The three lowest ³D levels of Be²⁺, with all forces screened at κ = 0.015

Two electrons move in continuous space around a fixed nucleus of charge 4. In atomic units,
H = p₁²/2 + p₂²/2 − 4exp(−0.015r₁)/r₁ − 4exp(−0.015r₂)/r₂ + exp(−0.015r₁₂)/r₁₂.
The ³D sector has L = 2, even parity and antisymmetry in the positions of 1 and 2. Its continuum starts at E∞, the screened 1s energy of Be³⁺. Enclose its lowest levels E₁ ≤ E₂ ≤ E₃, relative to the binding energies Bₖ = E∞ − Eₖ, taking the bound on E₄ from a homotopy.

Bounds and the final ranges are rounded outwards (lower ends down, upper ends up), but Ritz values along the path to the nearest. Gaps, shortfalls and margins come from the printed numbers, unless stated otherwise.

The start. Dropping exp(−0.015r₁₂)/r₁₂ leaves H(0), two electrons in −4exp(−0.015r)/r. Counting nodes in interval arithmetic gives −7.940168331 ≤ E∞ ≤ −7.940168330. Every other orbital lies above −2.0, and twice that exceeds E∞, so below E∞ one electron stays in 1s. Screening raises a level by between 0 and 0.06:
orbital | Coulomb | screened ≥ | Coulomb + 0.06
3d | −0.88889 | −0.83006 | −0.82889
4d | −0.50000 | −0.44231 | −0.44000
5d | −0.32000 | −0.26372 | −0.26000
6d | −0.22222 | −0.16760 | −0.16222
7d | −0.16327 | −0.11054 | −0.10327
8d | −0.12500 | −0.07437 | −0.06500
9d | −0.09877 | −0.05038 | −0.03877
10d | −0.08000 | −0.03400 | −0.02000
11d | −0.06612 | −0.02263 | −0.00612
Adding E∞, the lowest ³D levels of H(0) are at least −8.7703 (1s3d), −8.3825 (1s4d), −8.2039 (1s5d), −8.1078 (1s6d), −8.0508 (1s7d), −8.0146 (1s8d), −7.9906 (1s9d), −7.9742 (1s10d) and −7.9628 (1s11d).

The homotopy. H(t) = H(0) + t exp(−0.015r₁₂)/r₁₂ increases with t, so a lower bound on a level holds for all later t. Each step picks a t at which level j is still under the known bound ρ on level j + 1, and bounds level j by Temple's inequality, Eⱼ ≥ ⟨H⟩ − σ²/(ρ − ⟨H⟩), for a function of 165 terms with variance σ². It starts from H(0)'s level 7, and rounds each bound down:
t | known | ⟨H(t)⟩ | σ² | new
0.535 | E₇ ≥ −7.9906 | −7.99123 | 3.77e-7 | E₆ ≥ −7.9919
1 | E₆ ≥ −7.9919 | −7.99414 | 1.07e-6 | E₅ ≥ −7.9947
1 | E₅ ≥ −7.9947 | −8.02536 | 6.84e-6 | E₄ ≥ −8.0256
So the index falls from 7 to 4, and that level's Ritz value at t = 1 is −8.0255.

The lowest Ritz values along the path, in the homotopy's space of 165 terms:
t | E₁ | E₂ | E₃ | E₄ | E₅
0 | −8.7702 | −8.3825 | −8.2039 | −8.1078 | −8.0507
0.25 | −8.6666 | −8.3258 | −8.1689 | −8.0846 | −8.0347
0.5 | −8.5698 | −8.2730 | −8.1365 | −8.0632 | −8.0199
0.75 | −8.4799 | −8.2241 | −8.1065 | −8.0435 | −8.0064
1 | −8.3969 | −8.1790 | −8.0790 | −8.0255 | −7.9941

Temple and Lehmann. Take the bound on E₄ as ρ = −8.0256. No level lies between E₃ and ρ, so (H − E₃)(H + 8.0256) ≥ 0. Any ψ with ⟨H⟩ < −8.0256 and variance σ² then gives E₃ ≥ ⟨H⟩ − σ²/(−8.0256 − ⟨H⟩). Temple's bound uses the third Rayleigh–Ritz function, and Lehmann's the function that maximizes the right-hand side, among
ψ = [w₂²P(Ω) + w₁w₂P(Ω − 2) + w₁²P(Ω − 4)] exp(−4r₁ − 0.36r₂) + [w₂²P(Ω − 1) + w₁w₂P(Ω − 2)] exp(−4r₁ − 0.81r₂) + [w₂²P(Ω − 2) + w₁w₂P(Ω − 3)] exp(−5.2r₁ − 2.2r₂) − (1 ↔ 2),
where wⱼ = xⱼ + iyⱼ, and each P(n) is any polynomial of degree n in r₁, r₂, r₁₂ (absent for n < 0). The table gives the Ritz upper bound, that function's variance, the two lower bounds, and the gap from Lehmann to Ritz.
Ω | terms | Ritz | σ² | Temple | Lehmann | gap/B₃ | seconds
1 | 5 | −8.061 | 8.91e-4 | −8.087 | −8.082 | 0.15 | 0.2
2 | 17 | −8.0780 | 0.00462 | −8.167 | −8.0814 | 0.024 | 0.9
3 | 43 | −8.07896 | 4.11e-4 | −8.0867 | −8.07928 | 0.0023 | 2
4 | 90 | −8.078980 | 4.855e-5 | −8.07989 | −8.079080 | 7.2e-4 | 4
5 | 165 | −8.0789813 | 4.32e-6 | −8.079063 | −8.079016 | 2.5e-4 | 8
At Ω = 2, by the unrounded values, Lehmann gives up about 0.020 in ⟨H⟩ to cut σ² from 0.00462 to 7.52e-4. Interval arithmetic certifies −8.079016 ≤ E₃ ≤ −8.0789813, and the upper bound gives the scale B₃ ≈ 0.1388.

A certificate of 10 terms:
ψ = (1 − 0.509r₂ + 0.0479r₂² + 0.0000365r₂r₁₂ − 0.000903r₂³) w₂² exp(−4r₁ − 0.36r₂) + (−0.363r₂ + 0.0242r₁₂ + 0.232r₂² − 0.00549r₂r₁₂) w₂² exp(−4r₁ − 0.81r₂) + (−0.00955) w₂² exp(−5.2r₁ − 2.2r₂) − (1 ↔ 2)
has ⟨H⟩ ≈ −8.048392 and σ² ≈ 7.063e-4. Subtracting 7.063e-4/0.022792 gives E₃ ≥ −8.07939, which is 0.0029 B₃ short of the upper bound. Refitting without each term in turn, with unrounded coefficients, multiplies the shortfall by 1.4, 8.9, 22, 1.1, 13, 1.2, 1.2, 2.0, 1.2, 1.0.

What mattered for E₃. With the space at Ω = 4 restricted in one way at a time, the unrounded bounds lie this far from the unrounded Ritz value at Ω = 5, in units of B₃:
restriction | terms | Ritz above | Lehmann below
full space | 90 | 8.0e-6 | 7.1e-4
without exp(−4r₁ − 0.81r₂) | 60 | 0.035 | 0.0041
without exp(−5.2r₁ − 2.2r₂) | 76 | 5.2e-5 | 8.3e-4
no r₁₂ in P | 47 | 2.6e-4 | 0.0012
even powers of r₁₂ in P | 60 | 1.3e-4 | 9.1e-4
P linear in r₁₂ | 73 | 9.5e-6 | 7.3e-4
P quadratic in r₁₂ | 85 | 8.0e-6 | 7.1e-4
only the factor w₂² | 65 | 1.3e-5 | 7.4e-4

Level 2. The lower bound on E₃, rounded down, now serves as ρ = −8.0791, with
ψ = [w₂²P(Ω) + w₁w₂P(Ω − 2) + w₁²P(Ω − 4)] exp(−4r₁ − 0.98r₂) + [w₂²P(Ω − 2) + w₁w₂P(Ω − 3)] exp(−4r₁ − 4r₂) − (1 ↔ 2).
Ω | terms | Ritz | σ² | Temple | Lehmann | gap/B₂ | seconds
1 | 4 | −8.123 | 0.0295 | −8.80 | −8.41 | 1.2 | 0.08
2 | 12 | −8.173 | 0.00618 | −8.239 | −8.196 | 0.096 | 0.3
3 | 28 | −8.1785 | 0.00110 | −8.190 | −8.1808 | 0.0096 | 0.6
4 | 57 | −8.178958 | 9.77e-5 | −8.17994 | −8.17920 | 0.0010 | 1
5 | 103 | −8.1789819 | 7.37e-6 | −8.179056 | −8.179002 | 8.4e-5 | 3
6 | 171 | −8.1789829 | 3.56e-7 | −8.1789865 | −8.1789844 | 6.3e-6 | 7
At Ω = 2, by the unrounded values, Lehmann gives up about 0.0020 in ⟨H⟩ to cut σ² from 0.00618 to 0.00223. So −8.1789844 ≤ E₂ ≤ −8.1789829, and the upper bound gives the scale B₂ ≈ 0.2388.

A certificate of 9 terms:
ψ = (1 − 0.048r₂ + 0.0032r₁₂ − 0.056r₁r₂ + 0.056r₁r₁₂ − 0.013r₂³ + 0.0067r₁r₂² − 0.0066r₁r₁₂²) w₂² exp(−4r₁ − 0.98r₂) + (0.53r₁₂) w₂² exp(−4r₁ − 4r₂) − (1 ↔ 2)
has ⟨H⟩ ≈ −8.17768 and σ² ≈ 6.06e-4. Subtracting 6.06e-4/0.09858 gives E₂ ≥ −8.1839, which is 0.021 B₂ short of the upper bound. Refitted without each term in turn, the shortfall grows by factors of 12, 1.2, 1.1, 1.9, 1.9, 49, 1.8, 1.8, 1.6.

Uncertified moments of three trial functions for E₂, where a cusp is the mean logarithmic slope of ψ at contact:
function | Ritz, Ω = 2 | Lehmann, Ω = 2 | Ritz, Ω = 6
⟨r₁⟩ = ⟨r₂⟩ | 3.301 | 3.174 | 3.696
⟨r₁₂⟩ | 6.241 | 5.989 | 7.030
⟨1/r₁₂⟩ | 0.2087 | 0.2238 | 0.1868
cusp in r₁ (Kato's value: −4) | −4.001 | −4.000 | −4.000

Level 1. The lower bound on E₂, rounded down, now serves as ρ = −8.179, with
ψ = [w₂²P(Ω) + w₁w₂P(Ω − 2) + w₁²P(Ω − 4)] exp(−4r₁ − 1.3r₂) + [w₂²P(Ω − 2) + w₁w₂P(Ω − 3)] exp(−4r₁ − 4r₂) − (1 ↔ 2).
Ω | terms | Ritz | σ² | Temple | Lehmann | gap/B₁ | seconds
0 | 1 | −8.35 | 0.0353 | −8.56 | −8.56 | 0.46 | 0.05
1 | 4 | −8.39317 | 0.00511 | −8.418 | −8.409 | 0.035 | 0.08
2 | 12 | −8.39670 | 8.39e-4 | −8.4006 | −8.3987 | 0.0044 | 0.3
3 | 28 | −8.396896 | 9.49e-5 | −8.39734 | −8.39721 | 6.9e-4 | 0.5
4 | 57 | −8.3969043 | 1.13e-5 | −8.396957 | −8.396945 | 8.9e-5 | 1
5 | 103 | −8.3969047 | 1.354e-6 | −8.3969110 | −8.3969091 | 9.6e-6 | 3
6 | 171 | −8.39690476 | 1.26e-7 | −8.39690534 | −8.39690521 | 9.9e-7 | 7
So −8.39690521 ≤ E₁ ≤ −8.39690476, and the upper bound gives the scale B₁ ≈ 0.4567.

A certificate of 8 terms:
ψ = (1 + 0.44r₂ + 0.024r₁₂ − 0.057r₁r₂ + 0.057r₁r₁₂ + 0.016r₂³ − 0.00031r₁r₁₂²) w₂² exp(−4r₁ − 1.3r₂) + (0.62r₁₂) w₂² exp(−4r₁ − 4r₂) − (1 ↔ 2)
has ⟨H⟩ ≈ −8.39675 and σ² ≈ 4.23e-4. Subtracting 4.23e-4/0.21775 gives E₁ ≥ −8.3987, which is 0.0039 B₁ short of the upper bound. Refitted without each term in turn, the shortfall grows by factors of 17, 7.6, 1.7, 2.0, 1.9, 2.5, 1.0, 1.9.

Where the slack in E₁ is. By quadrature, each range of the larger distance holds these shares of the Ritz function's probability and variance:
max(r₁, r₂) | probability at Ω = 5 | σ² at Ω = 2 | σ² at Ω = 5
below 0.1 | < 0.1% | < 0.1% | < 0.1%
0.1 to 0.7 | 0.1% | 34.5% | 16.0%
0.7 to 4 | 68.6% | 52.1% | 75.7%
4 to 9 | 31.2% | 13.0% | 7.2%
above 9 | 0.1% | 0.4% | 1.1%

What the starting level buys:
start at t = 0 | steps in t | E₄ ≥ | margin over E₃'s upper bound, in B₃
E₄ ≥ −8.1078 | none | −8.1078 | too low
E₅ ≥ −8.0508 | 0.64 | −8.053 | 0.19
E₆ ≥ −8.0146 | 0.58, 1 | −8.0258 | 0.38
E₇ ≥ −7.9906 | 0.535, 1, 1 | −8.0256 | 0.38
E₈ ≥ −7.9742 | 0.5, 0.955, 1, 1 | −8.0256 | 0.38
E₉ ≥ −7.9628 | 0.475, 0.9, 1, 1, 1 | −8.0256 | 0.38

What follows. One unit of energy is about 27.211 eV, and the approximate values come from the lower ends. The last 2 columns show how far each lower bound falls short of the best upper one, divided by that level's scale.
k | Bₖ | ≈ Bₖ in eV | H(0) | Lehmann
1 | 0.45673642 to 0.45673688 | 12.4 | 0.82 | 9.9e-7
2 | 0.2388145 to 0.2388161 | 6.50 | 0.85 | 6.3e-6
3 | 0.1388129 to 0.1388477 | 3.78 | 0.90 | 2.5e-4
The fourth ³D level is bound by at most 0.086.